Local energies of the spin-1 XXZ chain with single-ion anisotropy

Each site n ∈ ℤ has a spin Sₙ of length 1 (ħ = 1), and

H = Σₙ [SˣₙSˣₙ₊₁ + SʸₙSʸₙ₊₁ + 3 SᶻₙSᶻₙ₊₁ + (Sᶻₙ)²].

Bound the ground-state energy per site, e, by Barta's inequality with Jastrow functions.

Bounds are rounded outwards (lower ones down, upper ones and ⟨H⟩ up), but values after ≈ are rounded to the nearest. Gaps come from the printed bounds.

Turning S₁, S₃, … by π about z leaves no positive off-diagonal element. The ground state is then nonnegative, so for any ψ > 0, e is an average of the local energy Hψ/ψ per site over configurations, and at least its minimum. For spins of length s and z component m, put ψ = φ Π √binomial(2s, s + m). A step from m to m ± 1 then contributes s ∓ m in place of a square root. In patterns, +, 0 and − are m = 1, 0 and −1.

For φ = 1 the local energy is 4 on the repeated pattern +, −1 on 0, −0.5 on +0, −4 on +−, −5/3 on +0− and −2.25 on +0+−, and a search of all patterns finds nothing lower than −4.

For φ = Πₙ u^((Sᶻₙ)²), lowering Sᶻₙ and raising Sᶻₙ₊₁ multiplies φ by u^(−2Sᶻₙ + 2Sᶻₙ₊₁ + 2) (with the values before the move).

pattern | local energy | at u = 5/3
+ | 4 | 4.0000
0 | −u² | −2.7778
+0 | −0.5 | −0.5000
+− | −2 − 2u⁻² | −2.7200
+000 | −0.25 − 0.5u² | −1.6389

Each piece of the local energy depends on at most two consecutive spins, so a configuration is a path through overlapping words, and the lowest is a cycle. The table shows a few, including the lowest from a search of them all, the pattern 0, so e ≥ −25/9 ≈ −2.7778. In units of 1/225, the pieces that depend on a word's last spin and on none later add up to 900 on ++, −225 on +0, −612 on +−, 0 on 0+, −625 on 00, 0 on 0−, −612 on −+, −225 on −0, 900 on −−. Each is at least −625.

For φ = Πₙ u^((Sᶻₙ)²) v^(SᶻₙSᶻₙ₊₁), lowering Sᶻₙ and raising Sᶻₙ₊₁ multiplies φ by u^(−2Sᶻₙ + 2Sᶻₙ₊₁ + 2) v^(−Sᶻₙ₋₁ + Sᶻₙ − Sᶻₙ₊₁ + Sᶻₙ₊₂ − 1).

pattern | local energy | at u = 6/7, v = 3/7
+ | 4 | 4.0000
0 | −u²v⁻¹ | −1.7143
+0 | 0.5 − v | 0.0714
+− | −2 − 2u⁻²v³ | −2.2143
++−− | 1 − u⁻²v⁻¹ | −2.1759
++0−−0 | 5/3 − (2/3)v⁻² | −1.9630
+00−00 | −1/3 − (1/6)(u²v⁻³ + u²v) | −1.9414

With words of four spins, the search finds no cycle below the pattern +−, so e ≥ −31/14 ≈ −2.2143.

For φ = Πₙ u^((Sᶻₙ)²) v^(SᶻₙSᶻₙ₊₁) w^(SᶻₙSᶻₙ₊₂), lowering Sᶻₙ and raising Sᶻₙ₊₁ multiplies φ by u^(−2Sᶻₙ + 2Sᶻₙ₊₁ + 2) v^(−Sᶻₙ₋₁ + Sᶻₙ − Sᶻₙ₊₁ + Sᶻₙ₊₂ − 1) w^(−Sᶻₙ₋₂ + Sᶻₙ₋₁ − Sᶻₙ₊₂ + Sᶻₙ₊₃).

pattern | local energy | at u = 13/10, v = 7/9, w = 4/3
+ | 4 | 4.0000
0 | −u²v⁻¹ | −2.1729
+0 | 0.5 − vw⁻² | 0.0625
+− | −2 − 2u⁻²v³w⁻⁴ | −2.1762
+00− | −0.25 − 0.5(u⁻²v + vw⁻²) − 0.125(u²v⁻³w⁴ + u²vw⁻⁴) | −2.1699

With words of six spins, the search finds no cycle below the pattern +−, so e ≥ −2.1762.

A matrix-product state of bond dimension 32 gives e ≤ −2.1457. Each row below optimizes one factor for every product of z components of its type and of even degree. The factors printed above were simplified, so a row of the same type can do better. A gap is the distance to −2.1457 as a fraction of that bound's depth below the infinite-temperature energy of 2/3.

products | factors | e ≥ | gap | some lowest patterns | ⟨H⟩ in ψ | time
one site | 1 | −2.733 | 21% | 0, +− | −0.052 | 0.01 s
pairs, distance ≤ 1 | 2 | −2.186 | 1.4% | +−, ++0−−0, +00−00 | −1.710 | 0.01 s
pairs, distance ≤ 2 | 3 | −2.176 | 1.1% | 0, +−, +00− | −1.307 | 0.02 s
pairs, distance ≤ 3 | 4 | −2.164 | 0.65% | +−, ++−−+−, +++0−−−0 | −1.854 | 0.07 s
pairs, distance ≤ 4 | 5 | −2.163 | 0.62% | +−, ++−+−−, ++−−+− | not computed | 0.4 s
degree ≤ 4, distance ≤ 2 | 8 | −2.171 | 0.90% | 0, +−, ++−− | −1.434 | 0.03 s
degree ≤ 4, distance ≤ 3 | 17 | −2.1504 | 0.17% | +−, +++−−−, ++−00− | −2.007 | 0.3 s

So local energies and that state give −2.1504 ≤ e ≤ −2.1457. The lower bound comes from the optimized factors of the row “degree ≤ 4, distance ≤ 3”, by a separate certificate that is not printed. For comparison, locally translation-invariant density matrices on five spins give e ≥ −2.1499 (0.3 s). Altogether, with those density matrices, −2.1499 ≤ e ≤ −2.1457.